Interstitial ordering on the simple cubic lattice, with V₁, V₂, V₄ and V₅

The infinite simple cubic lattice consists of the integer points (x, y, z), with metric R² = x² + y² + z². Each site has an occupation n = 0 or 1, and H = Σ V nᵢnⱼ, counting each pair once, with couplings labelled by symmetry class. The particles model guest atoms in the large cages of a perovskite framework, ignoring any lower symmetry of the host.

class | R² | example | pairs per site
1 | 1 | (0,0,0) to (1,0,0) | 3
2 | 2 | (0,0,0) to (1,1,0) | 6
4 | 4 | (0,0,0) to (2,0,0) | 3
5 | 5 | (0,0,0) to (2,1,0) | 12

Bound the least energy per site E₀ at each filling θ from 0 to 1/3, for (V₁, V₂, V₄, V₅) = (−8, 5, 4, 1).

With spatial averages θ = ⟨n⟩ and P = ⟨nᵢnⱼ⟩, the energy per site is E = 3V₁P₁ + 6V₂P₂ + 3V₄P₄ + 12V₅P₅. An inequality that holds in every state of a small cluster can be averaged over all the cluster's symmetry images. That makes it a linear constraint on these moments in any configuration, periodic or not. Below, a, b, c, … are the values on a cluster's sites, in order, and brackets give the classes of their pairs. Coexisting domains of two structures attain the chord between their points (θ, E). Kanamori's method proves a chord to be E₀ by writing E minus the chord as a sum of nonnegative terms.

For (−8, 5, 4, 1), E = −24P₁ + 30P₂ + 12P₄ + 12P₅. A search of periodic cells suggests these structures, with moments (θ, P₁, P₂, P₄, P₅):
I: the empty lattice; (0, 0, 0, 0, 0); E = 0
II: particles only at (0,0,−1), (0,0,0), (0,3,0), (2,1,1), with periods (3,0,0), (1,2,−2), (−1,2,2) (24-site cell); (1/6, 1/18, 1/72, 0, 0); E = −11/12
III: particles only at (0,0,0), (3,0,0), (0,3,0), (1,1,1), (2,1,1), (1,2,1), (1,1,2), (0,0,3), with periods (2,2,2), (2,−2,2), (−2,2,2) (32-site cell); (1/4, 1/8, 1/16, 0, 0); E = −9/8
IV: particles only where 2x + 3y − 2z ≡ 0, 1, 3, 10 mod 12 (12-site cell); (1/3, 1/6, 1/9, 0, 1/18); E = 0

On the centred square a (0,−1,0), b (−1,0,0), c (0,0,0), d (1,0,0), e (0,1,0) [ac, bc, cd, ce in class 1; ab, ad, be, de in 2; ae, bd in 4], the integer N = a+b−c+d+e has ⟨N⟩ = 3θ and ⟨N²⟩ = 5θ − 8P₁ + 8P₂ + 4P₄, so N(N−1) ≥ 0 gives L₁ = θ − 4P₁ + 4P₂ + 2P₄ ≥ 0.
On the 6-site cluster a (0,−1,0), b (−1,0,0), c (0,0,0), d (1,0,0), e (0,1,0), f (0,0,1) [ac, bc, cd, ce, cf in 1; ab, ad, af, be, bf, de, df, ef in 2; ae, bd in 4], N = a+b−c+d+e+f has ⟨N⟩ = 4θ and ⟨N²⟩ = 6θ − 10P₁ + 16P₂ + 4P₄, so N(N−1) ≥ 0 gives L₂ = θ − 5P₁ + 8P₂ + 2P₄ ≥ 0.
Chord I–II is exact, as E + (11/2)θ = (7/2)L₁ + 2L₂ + P₄ + 12P₅ ≥ 0.
On the centred octahedron a (0,0,−1), b (0,−1,0), c (−1,0,0), d (0,0,0), e (1,0,0), f (0,1,0), g (0,0,1) [ad, bd, cd, de, df, dg in 1; ab, ac, ae, af, bc, be, bg, cf, cg, ef, eg, fg in 2; ag, bf, ce in 4], N = a+b+c−d+e+f+g has ⟨N⟩ = 5θ and ⟨N²⟩ = 7θ − 12P₁ + 24P₂ + 6P₄, so (N−1)(N−2) ≥ 0 gives L₃ = 1 − 4θ − 6P₁ + 12P₂ + 3P₄ ≥ 0.
On a (0,−1,−1), b (−1,0,−1), c (0,0,−1), d (1,0,−1), e (0,1,−1), f (−1,−1,0), g (0,−1,0), k (1,−1,0), l (−1,0,0), m (0,0,0), o (1,0,0), p (−1,1,0), r (0,1,0), s (1,1,0), t (0,−1,1), u (−1,0,1), v (0,0,1), w (1,0,1), β (0,1,1), add these lines, whose means follow the arrows:
  2m − (a + b + d + e + f + k + p + s + t + u + w + β) → −10θ
  −(ac + ag + bc + bl + cd + ce + do + er + fg + fl + gk + gt + ko + lp + lu + os + ow + pr + rs + rβ + tv + uv + vw + vβ) − 2(cm + gm + lm + mo + mr + mv) → −36P₁
  2(ab + ad + af + ak + be + bf + bp + de + dk + ds + ep + es + ft + fu + kt + kw + pu + pβ + sw + sβ + tu + tw + uβ + wβ) + am + bm + cg + cl + co + cr + dm + em + fm + gl + go + gv + km + lr + lv + mp + ms + mt + mu + mw + mβ + or + ov + rv → 72P₂
  ae + at + bd + bu + dw + eβ + fk + fp + ks + ps + tβ + uw → 12P₄
  ar + av + bo + bv + ct + cu + cw + cβ + dl + dv + eg + ev + fo + fr + gp + gs + gβ + kl + kr + ls + lw + op + ou + rt → 24P₅
Over 2¹⁹ states the least sum is −3, so L₄ = 3 − 10θ − 36P₁ + 72P₂ + 12P₄ + 24P₅ ≥ 0.
Chord II–III is not proved: E − (−(5/2)θ − 4/7) = (9/2)L₁ + (1/7)L₃ + (1/7)L₄ + (6/7)P₄ + (60/7)P₅ ≥ 0 falls 1/14 short, at moments (3/14, 1/12, 5/168, 0, 0) for which no structure was found.
On (0,0,0), (1,0,0), (2,0,0) [ab, bc in 1; ac in 4], (a−b+c)(a−b+c−1) ≥ 0 gives L₅ = θ − 2P₁ + P₄ ≥ 0.
On a (0,−1,0), b (−1,0,0), c (0,0,0), d (1,0,0), e (0,1,0), f (0,0,2) [ac, bc, cd, ce in 1; ab, ad, be, de in 2; ae, bd, cf in 4; af, bf, df, ef in 5], N = a+b−c+d+e+f has ⟨N⟩ = 4θ and ⟨N²⟩ = 6θ − 8P₁ + 8P₂ + 2P₄ + 8P₅, so (N−1)(N−2) ≥ 0 gives L₆ = 1 − 3θ − 4P₁ + 4P₂ + P₄ + 4P₅ ≥ 0.
Chord III–IV is exact, as E − ((27/2)θ − 9/2) = (3/2)L₃ + (3/2)L₅ + 3L₆ + 3P₄ ≥ 0.

A linear program at fixed θ also bounds E₀, starting from the range that the one-site moment leaves each term alone (Fréchet's inequalities). The table gives its bound at the θ of II, III and IV as larger clusters are admitted, and the worst gap there, relative to the 10/3 by which IV beats a random arrangement with the same θ, which has E = 10/3.

θ | 1/6 | 1/4 | 1/3 | gap
each term alone (Fréchet) | −4 | −6 | −8 | 240%
plus L on ≤ 3 sites | −2 | −3 | −4 | 120%
plus L on ≤ 5 sites | −1 | −3/2 | −2 | 60%
plus L on ≤ 6 sites | −11/12 | −11/8 | −5/6 | 25%
plus L on ≤ 7 sites | −11/12 | −9/8 | 0 | 0
plus L on ≤ 19 sites | −11/12 | −9/8 | 0 | 0

The searches whose results were kept took 6 s.